Nine strictly correlated electrons in a super-Gaussian cloud

In continuous three-dimensional space, nine electrons have a density ρ ∝ exp(−r³). Pairs at distance d repel with w = 1/d. V is the least mean repulsion of any plan, a joint distribution of the 9 positions with density ρ.

Bounds on V and on integrals are rounded outwards (lower ones down, upper ones up), and percentages come from the printed numbers unless stated otherwise. The tangent's constant term is rounded down.

For a closed-form bound, project each position stereographically to a unit vector X in four dimensions, with r = 0.84 on the equator. Then 1/d = cc′/|X − X′| for c² = 1.68/(0.7056 + r²). By its tangent in |X − X′|² near 1.5², 1/|X − X′| is at least 0.7037 + 0.2963 X·X′. The pair sums are squares of Σc and ΣcX less self-terms, and a mean square is at least the squared mean. With ∫ρc ≥ 9.669, ∫ρc² ≤ 10.73 and |∫ρcX| ≥ 0.61, this gives V ≥ ½[0.7037(9.669² − 10.73) + 0.2963(0.61² − 10.73)] ≥ 27.5.

Upper bounds. The mean number N(r) within r is 1, 2, … at r = 0.490, 0.631, 0.740, 0.838, 0.933, 1.03, 1.15, 1.30. Cut ρ into 1800 thin shells of equal weight, deal them into 200 equally likely configurations, optimize each one's angles and rotate it at random. Placing electrons at N(r) = t, 1 + t, 2 + t, … for 0 < t < 1 gives V ≤ 28.867, the zigzag t, 2 − t, 2 + t, 4 − t, 4 + t, … gives 28.798, and annealing the deal gives 28.780 (6 s).

Lower bounds. Suppose w ≥ g = u(r) + u(r′) + Σ_{l≤L} K_l(r, r′) P_l(cos θ) at all radii and mutual angles θ, where each kernel K_l is positive semidefinite. Summed over all pairs and self-pairs, its term is a sum of squared multipole moments, which average at least those of ρ (zero for l > 0). So V ≥ 8∫ρu + ½∬ρρK₀ − ½Σ∫ρK_l(r, r). A semidefinite program finds g in 18 radial splines, and interval arithmetic checks it everywhere, lowering it slightly where needed. Gaps to the best plan are relative to its repulsion:
L | unknowns | V ≥ | gap | time | g at r = r′ = 0.88
0 | 171 | 21.480 | 25% | 4 s | 0.568
1 | 342 | 27.589 | 4.1% | 7 s | 0.799 + 0.332 cos θ
2 | 513 | 28.555 | 0.78% | 7 s | 0.869 + 0.434 cos θ + 0.134 P₂
3 | 684 | 28.736 | 0.15% | 8 s | 0.908 + 0.505 cos θ + 0.216 P₂ + 0.056 P₃
4 | 855 | 28.737 | 0.15% | 9 s | 0.908 + 0.505 cos θ + 0.216 P₂ + 0.056 P₃
Terms of g under 0.0005 in size are left out.

So 28.737 ≤ V ≤ 28.780. What follows is uncertified. In the best plan, multipole fluctuations account for 4% of the unrounded gap (l = 1), 19% (l = 2) and 3% (l = 3). The rest is any other l, w − g on the plan's pairs, and discretization.

The bound's derivative approximates the Kantorovich potential v = δV/δρ; a trap −v would balance the repulsion. The last three columns are averages over the best plan, for an electron at r and for the count within r:
r | N(r) | ρ | v − v(1.6) | r² × outward force | distance to nearest neighbour | count's variance
0.28 | 0.20 | 2.1 | 4.53 | 0.18 | 0.85 | 0.16
0.41 | 0.60 | 2.0 | 4.18 | 0.53 | 0.89 | 0.24
0.56 | 1.45 | 1.8 | 3.66 | 1.17 | 0.87 | 0.25
0.67 | 2.34 | 1.6 | 3.23 | 1.83 | 0.87 | 0.59
0.76 | 3.20 | 1.4 | 2.86 | 2.39 | 0.89 | 0.56
0.84 | 4.02 | 1.2 | 2.53 | 2.90 | 0.90 | 0.65
0.93 | 4.97 | 0.96 | 2.17 | 3.46 | 0.95 | 0.07
1 | 5.69 | 0.79 | 1.89 | 3.87 | 0.99 | 0.46
1.1 | 6.62 | 0.57 | 1.52 | 4.41 | 0.99 | 0.57
1.2 | 7.40 | 0.38 | 1.16 | 4.90 | 1.0 | 0.85
1.4 | 8.42 | 0.14 | 0.533 | 5.67 | 1.1 | 0.24
1.6 | 8.85 | 0.036 | 0 | 6.23 | 1.2 | 0.13

How closely the rounded series for g follow w at r = r′ = 0.88 (rounded and not yet lowered, they can slightly exceed it):
θ | w | L = 1 | L = 2 | L = 4
15° | 4.353 | 1.120 | 1.409 | 1.635
30° | 2.195 | 1.087 | 1.329 | 1.499
45° | 1.485 | 1.034 | 1.209 | 1.309
60° | 1.136 | 0.965 | 1.069 | 1.109
75° | 0.933 | 0.885 | 0.928 | 0.933
90° | 0.804 | 0.799 | 0.802 | 0.800
105° | 0.716 | 0.713 | 0.703 | 0.710
120° | 0.656 | 0.633 | 0.635 | 0.653
150° | 0.588 | 0.511 | 0.577 | 0.587
180° | 0.568 | 0.467 | 0.569 | 0.563

Each program's dual is a relaxed pair distribution. In any plan 9 + 2⟨Σ_{i<j} P_l(cos θ)⟩ is a mean square, but these distributions need to keep it nonnegative only for l ≤ L:
l | L = 1 | L = 2 | L = 4 | plan
1 | 0.2 | 0.2 | 0.1 | 0.1
2 | −23 | 0.7 | 0.9 | 0.7
3 | 21 | −16 | 0.3 | 0.2
4 | 28 | 39 | 10 | 13
5 | −3.0 | 0.9 | 20 | 15
6 | −1.6 | 16 | 10 | 8

Some of the plan's configurations, as radii and angles from the outermost, with their repulsion before rounding:
1.1 at 0°, 1.1 at 81°, 1.0 at 138°, 1.0 at 79°, 0.87 at 71°, 0.87 at 117°, 0.72 at 148°, 0.71 at 81°, 0.23 at 41°: repulsion 29.4
1.6 at 0°, 1.2 at 140°, 1.1 at 120°, 0.93 at 98°, 0.92 at 96°, 0.74 at 69°, 0.74 at 68°, 0.58 at 41°, 0.32 at 177°: repulsion 28.5
1.3 at 0°, 1.3 at 96°, 1.2 at 132°, 1.0 at 80°, 0.82 at 71°, 0.82 at 123°, 0.61 at 75°, 0.61 at 151°, 0.39 at 48°: repulsion 28.9
1.3 at 0°, 1.3 at 100°, 1.2 at 130°, 0.99 at 79°, 0.81 at 70°, 0.80 at 125°, 0.60 at 151°, 0.59 at 72°, 0.43 at 51°: repulsion 28.8
1.4 at 0°, 1.3 at 131°, 1.1 at 114°, 1.0 at 107°, 0.86 at 89°, 0.77 at 78°, 0.62 at 65°, 0.51 at 47°, 0.47 at 177°: repulsion 28.6